A Jastrow factor for the transverse-field Ising model on an infinite chain

Each site has a spin ½ with Pauli matrices X, Y, Z, and a string is a product of these. H is the sum of h over all shifts of the site numbers. Enclose the ground-state energy per site, e₀, for
  (a) h = Z₁Z₂ − 5X₁
  (b) h = Z₁Z₂ − X₁
  (c) h = 3Z₁Z₂ − X₁
  (d) h = Z₁Z₂ − 2X₁

Bounds are rounded outwards (lower ones down, upper ones up). Percentages come from the rounded numbers as printed.

(a) Call a bond broken if its ZZ term is positive, and let ψ be the product of a factor x for each broken bond. No off-diagonal element of H is positive, so the least value of Hψ/ψ is a lower bound (Barta). Flipping a spin multiplies ψ by x for each of its bonds that breaks, and by 1/x for each that heals. Divide the size of each ZZ coupling into shares for its first and second site. Then Hψ/ψ is a sum over sites of a field term, the coefficient of X times those factors, and a bond term, the shares of the broken bonds minus those of the others. Each site can be minimized separately. Take
bond | x | shares of its two sites
1–2 | 7/8 | 1/2, 1/2
Each line names a site's bonds, up to shifts, and gives its field term plus its bond term for every pattern, in binary order with 1 for broken (00, 01, 10, 11 for two bonds):
  site 1 (1–2, 1–2), x = (7/8, 7/8), shares (1/2, 1/2): −245/64 − 1, −5, −5, −320/49 + 1; least −271/49
So e₀ ≥ −271/49 ≥ −5.5307.

For an upper bound, take the state (unnormalized, with Z = 1 on ↑), repeated every two sites:
  6|↑↑⟩ + 7|↑↓⟩ + 7|↓↑⟩ + 6|↓↓⟩ on sites 1 and 2, with ⟨X₁⟩ = ⟨X₂⟩ = 84/85, ⟨Z₁⟩ = ⟨Z₂⟩ = 0, ⟨Z₁Z₂⟩ = −13/85
A term's mean is the product of its parts' means in the blocks. The terms of h and of its shift by 1 give e₀ ≤ [−13/85 − 5·(84/85) − 5·(84/85)]/2 = −853/170 ≤ −5.0176.

Hence −5.5307 ≤ e₀ ≤ −5.0176, a gap of 10% of the trial energy's depth below the spectrum's mean (at 0). A ring of 12 sites gives −5.050 (uncertified).

(b) Take
bond | x | shares of its two sites
1–2 | 2/3 | 1/2, 1/2
The site terms are
  site 1 (1–2, 1–2), x = (2/3, 2/3), shares (1/2, 1/2): −4/9 − 1, −1, −1, −9/4 + 1; least −13/9
So e₀ ≥ −13/9 ≥ −1.4445.

For an upper bound, take the state, repeated every two sites:
  2|↑↑⟩ + |↑↓⟩ + 7|↓↑⟩ + 2|↓↓⟩ on sites 1 and 2, with ⟨X₁⟩ = ⟨X₂⟩ = 16/29, ⟨Z₁⟩ = −24/29, ⟨Z₂⟩ = 24/29, ⟨Z₁Z₂⟩ = −21/29
The terms of h and of its shift by 1 give e₀ ≤ [−21/29 − 16/29 + (24/29)·(−24/29) − 16/29]/2 = −2113/1682 ≤ −1.2562.

Hence −1.4445 ≤ e₀ ≤ −1.2562, a gap of 15% of the trial energy's depth below the spectrum's mean (at 0). A ring of 12 sites gives −1.277.

(c) Take
bond | x | shares of its two sites
1–2 | 2/5 | 3/2, 3/2
The site terms are
  site 1 (1–2, 1–2), x = (2/5, 2/5), shares (3/2, 3/2): −4/25 − 3, −1, −1, −25/4 + 3; least −13/4
So e₀ ≥ −13/4 = −3.25.

For an upper bound, start from the uniform mixture with Z₁Z₂ = Z₂Z₃ = −1, repeated every two sites. With c = cos θ and s = sin θ, U = exp(iθG/2) has U†PU = cP + i·sPG if P anticommutes with G. Apply U, with all its repeats, in turn for
  G = Z₁Y₂, c₁ = 40/41, s₁ = 9/41
  G = Y₁Z₂, c₂ = 40/41, s₂ = 9/41
Only products of the fixed strings have nonzero means in the starting state, so ⟨Z₁Z₂⟩ = ⟨Z₂Z₃⟩ = −c₁c₂ = −1600/1681, ⟨X₁⟩ = c₁s₂ = 360/1681, ⟨X₂⟩ = s₁c₂ = 360/1681. The terms of h and of its shift by 1 give e₀ ≤ [3·(−1600/1681) − 360/1681 + 3·(−1600/1681) − 360/1681]/2 = −5160/1681 ≤ −3.0696.

Hence −3.25 ≤ e₀ ≤ −3.0696, a gap of 5.9% of the trial energy's depth below the spectrum's mean (at 0). A ring of 12 sites gives −3.084.

(d) Take
bond | x | shares of its two sites
1–2 | 4/5 | 1/2, 1/2
The site terms are
  site 1 (1–2, 1–2), x = (4/5, 4/5), shares (1/2, 1/2): −32/25 − 1, −2, −2, −25/8 + 1; least −57/25
So e₀ ≥ −57/25 = −2.28.

For an upper bound, start from the state with X₁ = X₂ = 1, repeated every two sites. Apply U, with all its repeats, in turn for
  G = Z₁Y₂, c₁ = 40/41, s₁ = −9/41
  G = Y₂Z₃, c₂ = 40/41, s₂ = −9/41
Then ⟨Z₁Z₂⟩ = s₁c₂ = −360/1681, ⟨X₁⟩ = ⟨X₂⟩ = c₁c₂ = 1600/1681, ⟨Z₂Z₃⟩ = c₁s₂ = −360/1681. The terms of h and of its shift by 1 give e₀ ≤ [−360/1681 − 2·(1600/1681) − 360/1681 − 2·(1600/1681)]/2 = −3560/1681 ≤ −2.1177.

Hence −2.28 ≤ e₀ ≤ −2.1177, a gap of 7.7% of the trial energy's depth below the spectrum's mean (at 0). A ring of 12 sites gives −2.127.